From DQG towards DQG+T1+T2, one inequality at a time: HMgBeH with Mg–Be at 5 Å, (4e, 8o)

The model geometry is linear, with these bond lengths in Å: Mg–Be 2.50; Be–H1 1.35; Mg–H2 1.72. From there Mg–Be is set to 5 Å, the pieces moving rigidly. H is the Coulomb Hamiltonian of 4 electrons in the 8 natural orbitals of a ¹A₁ CASSCF/cc-pVDZ solution, with 7 inner orbitals (5 a₁, 1 b₁, 1 b₂) kept full. This finite model is defined by its integrals in double precision, and its lower bounds say nothing about the continuum.

Orbitals (C2v labels; main atomic weights; outer means beyond the valence shells):
1 (a₁): σ(Mg–H2); H2 1s 64%, Mg 3s 31%
2 (a₁): σ(Mg–Be); Be 2s 31%, Mg 3s 27%, Be 2p 15%
3 (a₁): σ*(Mg–Be); Mg 3s 30%, Be 2s 30%, Be 2p 15%
4 (a₁): σ*(Mg–H2); Mg 3p 67%, H2 1s 18%
5 (b₁), 6 (b₂): Mg 3pπ
7 (b₁), 8 (b₂): outer π

The determinant Φ with occupations |22000000⟩ lies at −215.2318 hartree. E is H's lowest singlet eigenvalue, in millihartree (mEh) from there, and −E will be called the correlation energy. Starting from the DQG lower bound, how much does each short violated inequality of type T1 or T2 buy?

Energy bounds are rounded outwards (lower ones down, upper ones up). The gaps and percentages that follow come from the printed numbers.

⟨H⟩ is linear in the one- and two-electron density matrices (the moments), so its minimum under conditions that every state obeys is a lower bound, here certified in interval arithmetic. The minimizing moments are called the optimum. With annihilators a, occupations n = a†a and their total N, ⟨B†B⟩ ≥ 0 for any linear combination B of monomials aa (D), a†a† (Q) or a†a (G). For aaa (T1) or a†aa (T2), the three-electron terms cancel in ⟨B†B + BB†⟩ ≥ 0. The moments are spin-invariant, and obey the sum rules ⟨X(N − 4)⟩ = ⟨XS_z⟩ = 0 for X = 1 or a†a.

Full CI (104 ¹A₁ functions) gives a state Ψ with the leading weights |22000000⟩ 0.677, |20200000⟩ 0.291, |02020000⟩ 0.0055, |11110000⟩ 0.0042, |02110000⟩ 0.0027, |00220000⟩ 0.0025 and occupations 1.949, 1.391, 0.604, 0.027, 0.011, 0.011, 0.003, 0.003. Ψ proves E ≤ −98.4304 and is numerically exact, so a lower bound's gap to that is its own slack. DQG gives E ≥ −100.418, a gap of 2.0% of the correlation energy, and DQG+T1+T2 gives E ≥ −98.4498 (0.020%, in 1.6 s). Each step below finds a few monomials that expose a violation in the last optimum, imposes the condition on all their combinations (a small block of its matrix), and minimizes again. Progress is given as a share of the way from DQG to DQG+T1+T2. Moments are uncertified, and those of the DQG optimum include the occupations 1.947, 1.391, 0.596, 0.029, 0.015, 0.015, 0.004, 0.004.

Step 1. The optimum violates T2 on orbitals 1 [σ(Mg–H2)], 2 [σ(Mg–Be)], 3 [σ*(Mg–Be)] and 4 [σ*(Mg–H2)]. Take B₁ = a†₄↓a₂↑a₁↑, B₂ = a†₁↓a₃↑a₂↑ and B₃ = a†₁↓a₃↑a₁↑ (braces are anticommutators).
rounded mean of | Ψ | DQG
{B₁†, B₁} = n₁↑n₂↑(1−n₄↓) + (1−n₁↑)(1−n₂↑)n₄↓ = n₄↓ + n₁↑n₂↑ − n₁↑n₄↓ − n₂↑n₄↓ | 0.6797 | 0.6861
{B₂†, B₂} = (1−n₁↓)n₂↑n₃↑ + n₁↓(1−n₂↑)(1−n₃↑) | 0.0021 | 0.0023
{B₃†, B₃} = n₁↑(1−n₁↓)n₃↑ + (1−n₁↑)n₁↓(1−n₃↑) | 0.0035 | 0.0012
{B₁†, B₂} = [n₂↑ + (1−n₂↑)]a†₁↑a†₁↓a₄↓a₃↑ = a†₁↑a†₁↓a₄↓a₃↑ | −0.0306 | −0.0318
{B₁†, B₃} = [n₁↑ + (1−n₁↑)]a†₁↓a†₂↑a₄↓a₃↑ = a†₁↓a†₂↑a₄↓a₃↑ | −0.0174 | −0.0188
{B₂†, B₃} = [(1−n₁↓)n₃↑ − n₁↓(1−n₃↑)]a†₂↑a₁↑ = −(n₁↓ − n₃↑)a†₂↑a₁↑ | 0.0009 | −0.0023
For B = B₁ + 8B₂ + 8B₃, the last column gives ⟨B†B + BB†⟩ = 0.6861 + 64×0.0023 + 64×0.0012 − 16×0.0318 − 16×0.0188 − 128×0.0023 = −0.1939, against 0.3853 in Ψ. Then E ≥ −100.343, up by 0.075, and 3.8% of the way.

Step 2. The optimum violates T2 on orbitals 2 [σ(Mg–Be)], 3 [σ*(Mg–Be)] and 4 [σ*(Mg–H2)]. Take B₁ = a†₃↓a₃↑a₂↑ and B₂ = a†₄↓a₄↑a₂↑.
rounded mean of | Ψ | after step 1
{B₁†, B₁} = n₂↑n₃↑(1−n₃↓) + (1−n₂↑)(1−n₃↑)n₃↓ = n₃↓ + n₂↑n₃↑ − n₂↑n₃↓ − n₃↑n₃↓ | 0.0058 | 0.0040
{B₂†, B₂} = n₂↑n₄↑(1−n₄↓) + (1−n₂↑)(1−n₄↑)n₄↓ | 0.0022 | 0.0014
{B₁†, B₂} = [n₂↑ + (1−n₂↑)]a†₃↑a†₄↓a₄↑a₃↓ = a†₃↑a†₄↓a₄↑a₃↓ | −0.0029 | −0.0029
In the last column the cross term's size exceeds the Cauchy–Schwarz limit √(0.0040×0.0014) = 0.0024. For B = B₁ + 2B₂, ⟨B†B + BB†⟩ = 0.0040 + 4×0.0014 − 4×0.0029 = −0.0020, against 0.0030 in Ψ. Then E ≥ −100.315, up by 0.028, and 5.2% of the way.

Step 3. The optimum violates T2 on orbitals 1 [σ(Mg–H2)], 2 [σ(Mg–Be)] and 4 [σ*(Mg–H2)]. Take B₁ = a†₂↓a₄↑a₁↑, B₂ = a†₂↓a₄↑a₂↑ and B₃ = a†₄↓a₄↑a₂↑.
rounded mean of | Ψ | after step 2
{B₁†, B₁} = n₁↑(1−n₂↓)n₄↑ + (1−n₁↑)n₂↓(1−n₄↑) = n₂↓ − n₁↑n₂↓ + n₁↑n₄↑ − n₂↓n₄↑ | 0.0068 | 0.0038
{B₂†, B₂} = n₂↑(1−n₂↓)n₄↑ + (1−n₂↑)n₂↓(1−n₄↑) | 0.0035 | 0.0028
{B₃†, B₃} = n₂↑n₄↑(1−n₄↓) + (1−n₂↑)(1−n₄↑)n₄↓ | 0.0022 | 0.0019
{B₁†, B₂} = [(1−n₂↓)n₄↑ − n₂↓(1−n₄↑)]a†₁↑a₂↑ = −(n₂↓ − n₄↑)a†₁↑a₂↑ | 0.0004 | 0.0022
{B₁†, B₃} = −[n₄↑ + (1−n₄↑)]a†₁↑a†₄↓a₂↓a₂↑ = −a†₁↑a†₄↓a₂↓a₂↑ | 0.0006 | −0.0018
{B₂†, B₃} = −[n₂↑n₄↑ − (1−n₂↑)(1−n₄↑)]a†₄↓a₂↓ = (1 − n₂↑ − n₄↑)a†₄↓a₂↓ | 0.0000 | 0.0013
For B = B₁ − B₂ + B₃, the last column gives ⟨B†B + BB†⟩ = 0.0038 + 0.0028 + 0.0019 − 2×0.0022 − 2×0.0018 − 2×0.0013 = −0.0021, against 0.0129 in Ψ. Then E ≥ −100.314, up by 0.001, and 5.3% of the way.

Step 4. The optimum violates T2 on orbitals 1 [σ(Mg–H2)], 3 [σ*(Mg–Be)] and 4 [σ*(Mg–H2)]. Take B₁ = a†₄↓a₄↑a₁↑, B₂ = a†₃↓a₃↑a₁↑ and B₃ = a†₁↓a₃↑a₁↑.
rounded mean of | Ψ | after step 3
{B₁†, B₁} = n₁↑n₄↑(1−n₄↓) + (1−n₁↑)(1−n₄↑)n₄↓ = n₄↓ + n₁↑n₄↑ − n₁↑n₄↓ − n₄↑n₄↓ | 0.0048 | 0.0050
{B₂†, B₂} = n₁↑n₃↑(1−n₃↓) + (1−n₁↑)(1−n₃↑)n₃↓ | 0.0024 | 0.0022
{B₃†, B₃} = n₁↑(1−n₁↓)n₃↑ + (1−n₁↑)n₁↓(1−n₃↑) | 0.0035 | 0.0016
{B₁†, B₂} = [n₁↑ + (1−n₁↑)]a†₃↓a†₄↑a₄↓a₃↑ = a†₃↓a†₄↑a₄↓a₃↑ | −0.0029 | −0.0030
{B₁†, B₃} = [n₁↑ + (1−n₁↑)]a†₁↓a†₄↑a₄↓a₃↑ = a†₁↓a†₄↑a₄↓a₃↑ | −0.0005 | −0.0002
{B₂†, B₃} = −[n₁↑n₃↑ − (1−n₁↑)(1−n₃↑)]a†₁↓a₃↓ = (1 − n₁↑ − n₃↑)a†₁↓a₃↓ | 0.0001 | 0.0020
For B = B₁ + 2B₂ − 2B₃, the last column gives ⟨B†B + BB†⟩ = 0.0050 + 4×0.0022 + 4×0.0016 − 4×0.0030 + 4×0.0002 − 8×0.0020 = −0.0070, against 0.0180 in Ψ. Then E ≥ −100.308, up by 0.006, and 5.6% of the way.

Step 5. The optimum violates T2 on orbitals 2 [σ(Mg–Be)], 3 [σ*(Mg–Be)] and 4 [σ*(Mg–H2)]. Take B₁ = a†₂↓a₃↑a₂↑, B₂ = a†₃↓a₃↑a₂↑ and B₃ = a†₄↓a₄↑a₂↑.
rounded mean of | Ψ | after step 4
{B₁†, B₁} = n₂↑(1−n₂↓)n₃↑ + (1−n₂↑)n₂↓(1−n₃↑) = n₂↓ − n₂↑n₂↓ + n₂↑n₃↑ − n₂↓n₃↑ | 0.0060 | 0.0058
{B₂†, B₂} = n₂↑n₃↑(1−n₃↓) + (1−n₂↑)(1−n₃↑)n₃↓ | 0.0058 | 0.0047
{B₃†, B₃} = n₂↑n₄↑(1−n₄↓) + (1−n₂↑)(1−n₄↑)n₄↓ | 0.0022 | 0.0019
{B₁†, B₂} = −[n₂↑n₃↑ − (1−n₂↑)(1−n₃↑)]a†₃↓a₂↓ = (1 − n₂↑ − n₃↑)a†₃↓a₂↓ | 0.0029 | 0.0030
{B₁†, B₃} = [n₂↑ + (1−n₂↑)]a†₃↑a†₄↓a₄↑a₂↓ = a†₃↑a†₄↓a₄↑a₂↓ | −0.0008 | 0.0004
{B₂†, B₃} = [n₂↑ + (1−n₂↑)]a†₃↑a†₄↓a₄↑a₃↓ = a†₃↑a†₄↓a₄↑a₃↓ | −0.0029 | −0.0030
For B = B₁ − 2B₂ − 2B₃, the last column gives ⟨B†B + BB†⟩ = 0.0058 + 4×0.0047 + 4×0.0019 − 4×0.0030 − 4×0.0004 − 8×0.0030 = −0.0054, against 0.0064 in Ψ. Then E ≥ −100.277, up by 0.031, and 7.2% of the way.

Step 6. The optimum violates T2 on orbitals 2 [σ(Mg–Be)], 3 [σ*(Mg–Be)] and 4 [σ*(Mg–H2)]. Take B₁ = a†₄↓a₄↑a₂↑, B₂ = a†₄↓a₄↑a₃↑ and B₃ = a†₄↓a₃↑a₂↑.
rounded mean of | Ψ | after step 5
{B₁†, B₁} = n₂↑n₄↑(1−n₄↓) + (1−n₂↑)(1−n₄↑)n₄↓ = n₄↓ + n₂↑n₄↑ − n₂↑n₄↓ − n₄↑n₄↓ | 0.0022 | 0.0019
{B₂†, B₂} = n₃↑n₄↑(1−n₄↓) + (1−n₃↑)(1−n₄↑)n₄↓ | 0.0012 | 0.0016
{B₃†, B₃} = n₂↑n₃↑(1−n₄↓) + (1−n₂↑)(1−n₃↑)n₄↓ | 0.0009 | 0.0010
{B₁†, B₂} = [n₄↑(1−n₄↓) − (1−n₄↑)n₄↓]a†₂↑a₃↑ = (n₄↑ − n₄↓)a†₂↑a₃↑ | −0.0008 | −0.0010
{B₁†, B₃} = [n₂↑(1−n₄↓) − (1−n₂↑)n₄↓]a†₄↑a₃↑ = (n₂↑ − n₄↓)a†₄↑a₃↑ | 0.0000 | −0.0010
{B₂†, B₃} = −[n₃↑(1−n₄↓) − (1−n₃↑)n₄↓]a†₄↑a₂↑ = −(n₃↑ − n₄↓)a†₄↑a₂↑ | −0.0006 | −0.0012
For B = B₁ + B₂ + B₃, the last column gives ⟨B†B + BB†⟩ = 0.0019 + 0.0016 + 0.0010 − 2×0.0010 − 2×0.0010 − 2×0.0012 = −0.0019, against 0.0015 in Ψ. Then E ≥ −100.268, up by 0.009, and 7.6% of the way.

Step 7. The optimum violates T2 on orbitals 2 [σ(Mg–Be)], 3 [σ*(Mg–Be)] and 4 [σ*(Mg–H2)]. Take B₁ = a†₂↓a₄↑a₃↑, B₂ = a†₃↓a₄↑a₂↑, B₃ = a†₂↓a₄↑a₂↑ and B₄ = a†₄↓a₄↑a₂↑.
rounded mean of | Ψ | after step 6
{B₁†, B₁} = (1−n₂↓)n₃↑n₄↑ + n₂↓(1−n₃↑)(1−n₄↑) = n₂↓ − n₂↓n₃↑ − n₂↓n₄↑ + n₃↑n₄↑ | 0.6866 | 0.6858
{B₂†, B₂} = n₂↑(1−n₃↓)n₄↑ + (1−n₂↑)n₃↓(1−n₄↑) | 0.3007 | 0.2996
{B₃†, B₃} = n₂↑(1−n₂↓)n₄↑ + (1−n₂↑)n₂↓(1−n₄↑) | 0.0035 | 0.0023
{B₄†, B₄} = n₂↑n₄↑(1−n₄↓) + (1−n₂↑)(1−n₄↑)n₄↓ | 0.0022 | 0.0019
{B₁†, B₂} = −[n₄↑ + (1−n₄↑)]a†₃↑a†₃↓a₂↓a₂↑ = −a†₃↑a†₃↓a₂↓a₂↑ | 0.4510 | 0.4502
{B₁†, B₃} = [(1−n₂↓)n₄↑ − n₂↓(1−n₄↑)]a†₃↑a₂↑ = −(n₂↓ − n₄↑)a†₃↑a₂↑ | 0.0044 | 0.0055
{B₁†, B₄} = −[n₄↑ + (1−n₄↑)]a†₃↑a†₄↓a₂↓a₂↑ = −a†₃↑a†₄↓a₂↓a₂↑ | −0.0082 | −0.0043
{B₂†, B₃} = −[n₂↑n₄↑ − (1−n₂↑)(1−n₄↑)]a†₂↓a₃↓ = (1 − n₂↑ − n₄↑)a†₂↓a₃↓ | 0.0043 | 0.0057
{B₂†, B₄} = −[n₂↑n₄↑ − (1−n₂↑)(1−n₄↑)]a†₄↓a₃↓ = (1 − n₂↑ − n₄↑)a†₄↓a₃↓ | −0.0074 | −0.0051
{B₃†, B₄} = −[n₂↑n₄↑ − (1−n₂↑)(1−n₄↑)]a†₄↓a₂↓ = (1 − n₂↑ − n₄↑)a†₄↓a₂↓ | 0.0000 | 0.0014
For B = 2B₁ − 3B₂ + 4B₃ − 4B₄, the last column gives ⟨B†B + BB†⟩ = 4×0.6858 + 9×0.2996 + 16×0.0023 + 16×0.0019 − 12×0.4502 + 16×0.0055 + 16×0.0043 − 24×0.0057 − 24×0.0051 − 32×0.0014 = −0.0428, against 0.0527 in Ψ. Then E ≥ −100.222, up by 0.046, and 10% of the way.

Step 8. The optimum violates T2 on orbitals 1 [σ(Mg–H2)], 2 [σ(Mg–Be)] and 3 [σ*(Mg–Be)]. Take B₁ = a†₃↓a₂↑a₁↑, B₂ = a†₂↓a₃↑a₁↑ and B₃ = a†₁↓a₃↑a₂↑.
rounded mean of | Ψ | after step 7
{B₁†, B₁} = n₁↑n₂↑(1−n₃↓) + (1−n₁↑)(1−n₂↑)n₃↓ = n₃↓ + n₁↑n₂↑ − n₁↑n₃↓ − n₂↑n₃↓ | 0.6822 | 0.6889
{B₂†, B₂} = n₁↑(1−n₂↓)n₃↑ + (1−n₁↑)n₂↓(1−n₃↑) | 0.3033 | 0.2980
{B₃†, B₃} = (1−n₁↓)n₂↑n₃↑ + n₁↓(1−n₂↑)(1−n₃↑) | 0.0021 | 0.0020
{B₁†, B₂} = −[n₁↑ + (1−n₁↑)]a†₂↑a†₂↓a₃↓a₃↑ = −a†₂↑a†₂↓a₃↓a₃↑ | 0.4510 | 0.4499
{B₁†, B₃} = [n₂↑ + (1−n₂↑)]a†₁↑a†₁↓a₃↓a₃↑ = a†₁↑a†₁↓a₃↓a₃↑ | −0.0106 | −0.0223
{B₂†, B₃} = −[n₃↑ + (1−n₃↑)]a†₁↑a†₁↓a₂↓a₂↑ = −a†₁↑a†₁↓a₂↓a₂↑ | −0.0066 | −0.0116
For B = 5B₁ − 7B₂ + 11B₃, the last column gives ⟨B†B + BB†⟩ = 25×0.6889 + 49×0.2980 + 121×0.0020 − 70×0.4499 − 110×0.0223 + 154×0.0116 = −0.0931, against 0.4512 in Ψ. Then E ≥ −100.219, up by 0.003, and 10% of the way.

Some later steps, taken in the same way:
step | type | the block's lowest eigenvalue | E ≥ | of the way | gap over −E
10 | T2 | −0.00035 | −100.185 | 12% | 1.8%
15 | T2 | −0.00026 | −100.158 | 13% | 1.8%
20 | T2 | −0.00020 | −100.145 | 14% | 1.7%
30 | T2 | −0.000050 | −100.136 | 14% | 1.7%
33 | T2 | −0.000008 | −100.135 | 14% | 1.7%

At step 10, withdrawing the block of step 1, 2, 3, 4, 5, 6, 7 or 8 would cost 0.029, under 0.001, under 0.001, 0.011, 0.077, under 0.001, 0.046 or under 0.001 mEh. After step 33 the search finds nothing more to add. After step 33, the whole matrices still have an eigenvalue of −0.0019 in T1 and −0.0089 in T2.